Weighted clusters for the spin-1/2 Heisenberg model on a modulated simple cubic lattice, J = (1, 0.5, 0.6)

Spins 1/2 sit on an infinite simple cubic lattice with a periodic pattern of couplings. Its 3D cell has four sites (A1 to A4), and A1(1,0,0) is A1 shifted by (1,0,0) cells. Each cell's twelve bonds form three symmetry classes:
class 1, J₁ = 1: A1–A2, A1–A4, A2–A3, A3–A4 (making squares)
class 2, J₂ = 0.5: A1–A1(1,0,0), A2–A2(1,0,0), A3–A3(1,0,0), A4–A4(1,0,0) (making chains)
class 3, J₃ = 0.6: A1–A2(0,0,1), A1–A4(0,1,0), A2–A3(0,1,0), A3–A4(0,0,−1) (making squares)
H = Σ J Sᵢ·Sⱼ counts each bond once, with ħ = 1. Bound the ground-state energy per site, e.

Bounds are rounded outwards (lower ones down, upper ones up). Unless stated otherwise, gaps and percentages come from the printed numbers.

Let c₁, c₂, c₃ be the means of ⟨S·S⟩ over each class. Then e = c₁ + 0.5 c₂ + 0.6 c₃. Adding angular momenta shows 2c₁ + 2c₂ ≥ −3/2 on a four-arm star (A1, A2, A4, A1(1,0,0), A1(−1,0,0)), 2c₁ + 2c₃ ≥ −3/2 on a four-arm star (A1, A2, A4, A2(0,0,1), A4(0,1,0)) and 2c₁ + 2c₂ + 2c₃ ≥ −2 on a six-arm star (A1, A2, A4, A1(1,0,0), A1(−1,0,0), A2(0,0,1), A4(0,1,0)). Multiplying by 0.2, 0.25 and 0.05 and summing gives e ≥ −0.7750.

Any state bounds e from above. These repeat a unit along the given cell vectors, perhaps with commuting or disjoint gates on top, so that interval arithmetic can evaluate them on the infinite lattice.
optimized unit | repeated by | e ≤
eight unentangled spins | (2,0,0) (0,1,0) (0,0,1) | −0.525 + 10⁻⁶
eight spins with 24 commuting gates exp(−iθSᶻSᶻ), one a bond, in local axes | (2,0,0) (0,1,0) (0,0,1) | −0.6316
one 16-site cluster | (2,0,1) (2,0,−1) (0,1,0) | −0.6186
one 16-site cluster joined by four 4-site gates | (2,0,1) (2,0,−1) (0,1,0) | −0.6382

For Anderson's cluster bound, spread one cell's total couplings, 4 for c₁, 2 for c₂ and 2.4 for c₃, over the matching terms in a cluster, to make an operator W. Averaged over its symmetry copies, ⟨W⟩ = 4e in the ground state, so e ≥ λ/4 for its lowest eigenvalue λ. The weights can be tuned, and other terms added with weights that cancel over equivalent places, since neither changes that average. These are six of 50 clusters tried with tuned weights, each the best trade-off of bound and simplicity in its size range, except IV, picked as a weaker contrast:
I, A1 with its six neighbours: A1, A1(1,0,0), A1(−1,0,0), A2, A4, A2(0,0,1), A4(0,1,0)
II, A1 with its six neighbours and two further sites: A1, A2, A4, A3, A2(0,0,1), A4(0,1,0), A3(0,1,1), A1(1,0,0), A1(−1,0,0)
III, A1 with its six neighbours and four further sites: A1, A2, A4, A3, A2(0,0,1), A4(0,1,0), A3(0,1,1), A1(1,0,0), A1(−1,0,0), A1(0,1,0), A1(0,0,1)
IV, a square with eight of its 16 neighbours: A1, A2, A3(0,1,0), A4(0,1,0), A1(1,0,0), A1(−1,0,0), A2(1,0,0), A2(−1,0,0), A3(1,1,0), A3(−1,1,0), A4(1,1,0), A4(−1,1,0)
V, a class-1 bond with its ten neighbours and one further site: A1, A2, A3, A4, A3(0,1,0), A4(0,1,0), A1(1,0,0), A1(−1,0,0), A2(1,0,0), A2(−1,0,0), A1(0,0,−1), A2(0,0,1), A3(0,0,1)
VI, A1 with its six neighbours and nine further sites: A1, A2, A4, A3, A1(1,0,0), A1(−1,0,0), A2(0,0,1), A4(0,1,0), A3(0,1,0), A3(0,0,1), A1(0,−1,0), A1(0,0,−1), A2(1,0,0), A2(−1,0,0), A4(1,0,0), A4(−1,0,0)

The table has certified lower bounds on e, with the number of free weights in brackets. The gap is from a row's best bound to the best trial state's energy, relative to that energy's magnitude, 0.6382.
cluster | sites | bonds by class | equal weights | tuned weights | added pair terms | added four-site terms | gap | seconds
I | 7 | 2+2+2 | −0.7197 | none free | none free | none free | 13% | <0.1
II | 9 | 4+2+4 | −0.8054 | −0.7154 (2) | −0.7138 (4) | none free | 12% | 0.2
III | 11 | 6+2+4 | −0.8229 | −0.7148 (3) | −0.7134 (9) | −0.7134 (27) | 12% | 1
IV | 12 | 6+8+6 | −0.8781 | −0.8678 (2) | −0.8676 (3) | −0.8675 (27) | 36% | 1
V | 13 | 8+4+5 | −0.8034 | −0.7102 (11) | −0.7043 (38) | not run | 10% | 13
VI | 16 | 10+6+6 | −0.7541 | −0.6966 (6) | −0.6908 (26) | not run | 8.2% | 26
On VI, tuned weights close 50% of the gap from −0.7541 and added pair terms 5.0%. The 11 sites of III beat the 12 of IV by 0.1541.

Number the sites of VI from 1 to 16. Each row's terms share its weight evenly.
for | terms | equal weight | mean in a ground state of that W | tuned weight
c₁ | 1–2, 1–3 | 0.8 | −0.285 | 2.4
c₁ | 2–4, 3–4 | 0.8 | −0.344 | 1.2
c₁ | 5–13, 5–15, 6–14, 6–16 | 1.6 | −0.457 | 0.3
c₁ | 7–10, 8–9 | 0.8 | −0.582 | 0.1
c₂ | 1–5, 1–6 | 2/3 | −0.252 | 0.8
c₂ | 2–13, 2–14, 3–15, 3–16 | 4/3 | −0.285 | 1.2
c₃ | 1–7, 1–8 | 0.8 | −0.310 | 0.9
c₃ | 2–9, 3–10 | 0.8 | −0.282 | 0.7
c₃ | 2–12, 3–11 | 0.8 | −0.368 | 0.8
Equal weights let c₁ be −0.582 on 7–10 but −0.285 on the equivalent 1–2. Tuning gives these two terms the weights 0.050 and 1.2, and both means become −0.377 in a mixture of the tuned W's lowest states. For total Sᶻ = 0, 1, 2, 3, 4, W's lowest levels are −2.7868, −2.7868, −2.7868, −2.6812, −2.5298, and no other sector goes below the least of them. With these rounded weights, interval Cholesky factorization proves W ≥ −2.7869, so e ≥ −0.6968. The table's −0.6966 comes from a separate certificate, with the weights tuned to seven decimals.

That optimum still tells apart operators that the lattice makes equivalent. Added terms equalize the sets (a), (b) and (c) in turn, each the best of up to four tried, using four of the 20 further free weights.
set | added terms | mean just before its turn | weight
(a) | S·S on 1–4 | 0.243 | 0.97
(a) | S·S on 2–3 | 0.222 | −1.36
(a) | S·S on 13–15, 14–16 | 0.244 | 0.39
(b) | S·S on 5–6 | 0.225 | −0.1
(b) | S·S on 13–14, 15–16 | 0.237 | 0.1
(c) | S·S on 9–10 | 0.236 | −0.18
(c) | S·S on 11–12 | 0.244 | 0.18
The nine earlier weights are now 1.9, 1.7, 0.28, 0.12, 0.15, 1.85, 0.17, 1.15, 1.08. With this rounding, W ≥ −2.7673, so e ≥ −0.6919, a gain of 0.0049. With unrounded weights, the three steps bring 90%, 5% and 5% of the gain. The table's −0.6908 comes from a separate certificate, with all 26 free weights tuned to seven decimals.

The best lower bound is the table's entry for VI with added pair terms, whose certificate isn't printed. So −0.6908 ≤ e ≤ −0.6382, which is 0.1132 to 0.1658 below the unentangled state's −0.525. Quantum Monte Carlo on 1440 sites at temperature 1/40 gives an uncertified −0.6474 ± 0.0001, 83% of the way from the lower bound to the upper.
uncertified mean | optimum of cluster VI | best trial state | difference × coefficient in e
c₁ | −0.3751 | −0.3644 | 0.0107
c₂ | −0.2708 | −0.2541 | 0.0084
c₃ | −0.3004 | −0.2446 | 0.0335
The last column adds up to 0.0526, which is cluster VI's gap.

Retuning cluster V, without added terms, at other values of J₂ gives these bounds, beside its uncertified means:
J₂ | e ≥ | c₁ | c₂ | c₃
−0.1 | −0.6150 | −0.42 | 0.16 | −0.31
0.1 | −0.6159 | −0.42 | −0.17 | −0.31
0.3 | −0.6574 | −0.40 | −0.24 | −0.31
0.7 | −0.7710 | −0.37 | −0.32 | −0.29
0.9 | −0.8378 | −0.35 | −0.35 | −0.28
1.3 | −0.9852 | −0.32 | −0.39 | −0.26
Used as a trial state at another J₂, the original ground state has energy e + (c₂)(J₂ − 0.5), which can't be below that row's bound. Since e ≤ −0.6382, J₂ = 1.3 gives c₂ ≥ (−0.9852 + 0.6382)/0.8 ≥ −0.434 and J₂ = 0.1 gives c₂ ≤ (−0.6159 + 0.6382)/(−0.4) ≤ −0.055.